Hydrogen at the focus of a hard spheroid

Let r₁ and r₂ be the distances from z = −0.5 and z = 0.5 on the axis. An electron is kept to r₁ + r₂ < 1.5, with ψ = 0 on the boundary and H = −½∇² − 1/r₂, in atomic units. Enclose E, the lowest level with L_z = 0, in the 3D continuum.

Bounds are rounded outwards (lower ones down, upper ones up), as are the least and greatest ratios before they are added. Gaps come from the printed numbers.

Removing the wall gives E ≥ −1/2. The ball of radius 0.25 about the nucleus fits inside, so a local-energy bound in it gives E ≤ 69.10. The ball of radius 1.25 contains the cavity, so a local-energy bound in it gives E ≥ 1.0811.

With ξ, η = (r₁ ± r₂) and ψ = f(ξ)g(η), 2r₁r₂(H − ε)ψ/ψ = α(ξ) + β(η), where
  αf = (1 − ξ²)f″ − 2ξf′ − (½εξ² + ξ)f,
  βg = (η² − 1)g″ + 2ηg′ + (½εη² − η)g.
For positive f and g that vanish at the wall, min α + min β ≥ 0 proves E ≥ ε, and max α + max β ≤ 0 proves E ≤ ε, since (H − ε)ψ/ψ then has one sign (Barta). Put ξ = 1 + ½t in f and η = 1 − 2t in g, with derivatives in t from now on. When a quotient's numerator and denominator are expanded in t^j(1 − t)^(n − j), it is a weighted mean of the ratios of their coefficients.

At ε = 10:
  αf = −(4t + t²)f″ − (4 + 2t)f′ − (6 + 5.5t + 1.25t²)f, and a finite α needs f″(1) = −(6/5)f′(1),
  f = (1 − t)(39 − 12t − 3t² + t³) = 39 − 51t + 9t² + 4t³ − t⁴,
  α = (−30 + 19.5t − 0.75t² + 5.5t³ − 1.75t⁴ − 1.25t⁵)/(39 − 12t − 3t² + t³),
  with ratios −30/39 ≈ −0.769, −130.5/183 ≈ −0.713, −222.75/339 ≈ −0.657, −179.75/310 ≈ −0.580, −65/140 ≈ −0.464, −8.75/25 ≈ −0.350.
  βg = −(t − t²)g″ − (1 − 2t)g′ + (4 − 18t + 20t²)g,
  g = 2 + 5t − 4t² − 9t³ + 9t⁴ − 2t⁵,
  β = (3 + 10t − 9t² − 116t³ + 348t⁴ − 410t⁵ + 216t⁶ − 40t⁷)/(2 + 5t − 4t² − 9t³ + 9t⁴ − 2t⁵),
  with ratios 3/2 ≈ 1.500, 31/19 ≈ 1.632, 114/68 ≈ 1.676, 94/116 ≈ 0.810, 99/103 ≈ 0.961, 61/48 ≈ 1.271, 12/11 ≈ 1.091, 2/1 ≈ 2.000.
Since −0.77 + 0.81 > 0, E ≥ 10.

At ε = 13:
  αf = −(4t + t²)f″ − (4 + 2t)f′ − (7.5 + 7t + 1.625t²)f,
  f = (1 − t)(8 − 3t) = 8 − 11t + 3t²,
  α = (−16 − 15.5t + 8t² + 4.875t³)/(8 − 3t),
  with ratios −16/8 ≈ −2.000, −63.5/21 ≈ −3.024, −71/18 ≈ −3.944, −18.625/5 ≈ −3.725.
  βg = −(t − t²)g″ − (1 − 2t)g′ + (5.5 − 24t + 26t²)g,
  g = 2 + 8t − 3t² − 12t³ − 7t⁴ + 24t⁵ − 13t⁶ + 2t⁷,
  β = (3 + 24t − 66.5t² + 182t³ − 568.5t⁴ + 1176t⁵ − 1473.5t⁶ + 1059t⁷ − 386t⁸ + 52t⁹)/(2 + 8t − 3t² − 12t³ − 7t⁴ + 24t⁵ − 13t⁶ + 2t⁷),
  with ratios 3/2 ≈ 1.500, 51/26 ≈ 1.962, 233.5/133 ≈ 1.756, 640.5/359 ≈ 1.784, 849/558 ≈ 1.522, 794/516 ≈ 1.539, 454/284 ≈ 1.599, 123/90 ≈ 1.367, 18.5/15 ≈ 1.233, 1.5/1 ≈ 1.500.
Since −2.00 + 1.97 < 0, E ≤ 13.

Polynomials fitted to flatten α and β do better, and are checked exactly. Numerical solutions guide the fits and each ε. The ranges are taken at ε ≈ E, and gaps are relative to the rise 11.7 above the free level.
degree | range of α | range of β | lower | upper | relative gap | seconds
2 | 0.85 | 1.9 | 8.5 | 18.3 | 0.84 | 0.2
3 | 0.59 | 1.0 | 9.6 | 14.0 | 0.38 | 0.2
4 | 0.0033 | 0.21 | 10.96 | 11.43 | 0.040 | 0.1
6 | 2.2e-5 | 0.0095 | 11.151 | 11.171 | 0.0017 | 0.1
8 | 5.1e-8 | 2.4e-4 | 11.16095 | 11.16143 | 4.1e-5 | 0.2
11 | 6.4e-12 | 5.5e-7 | 11.1611904 | 11.1611916 | 1.0e-7 | 0.2
15 | 1.5e-15 | 3.1e-11 | 11.161191000627 | 11.161191000692 | 5.6e-12 | 0.3
α and β approach the separation constants −1.425 and 1.425 (uncertified).

Scaling the wall and both foci together:
focus's z | lower | upper
0.35 | 24.21588 | 24.21589
0.45 | 14.07325 | 14.07326
0.5 | 11.16119 | 11.16120
0.7 | 5.18961 | 5.18962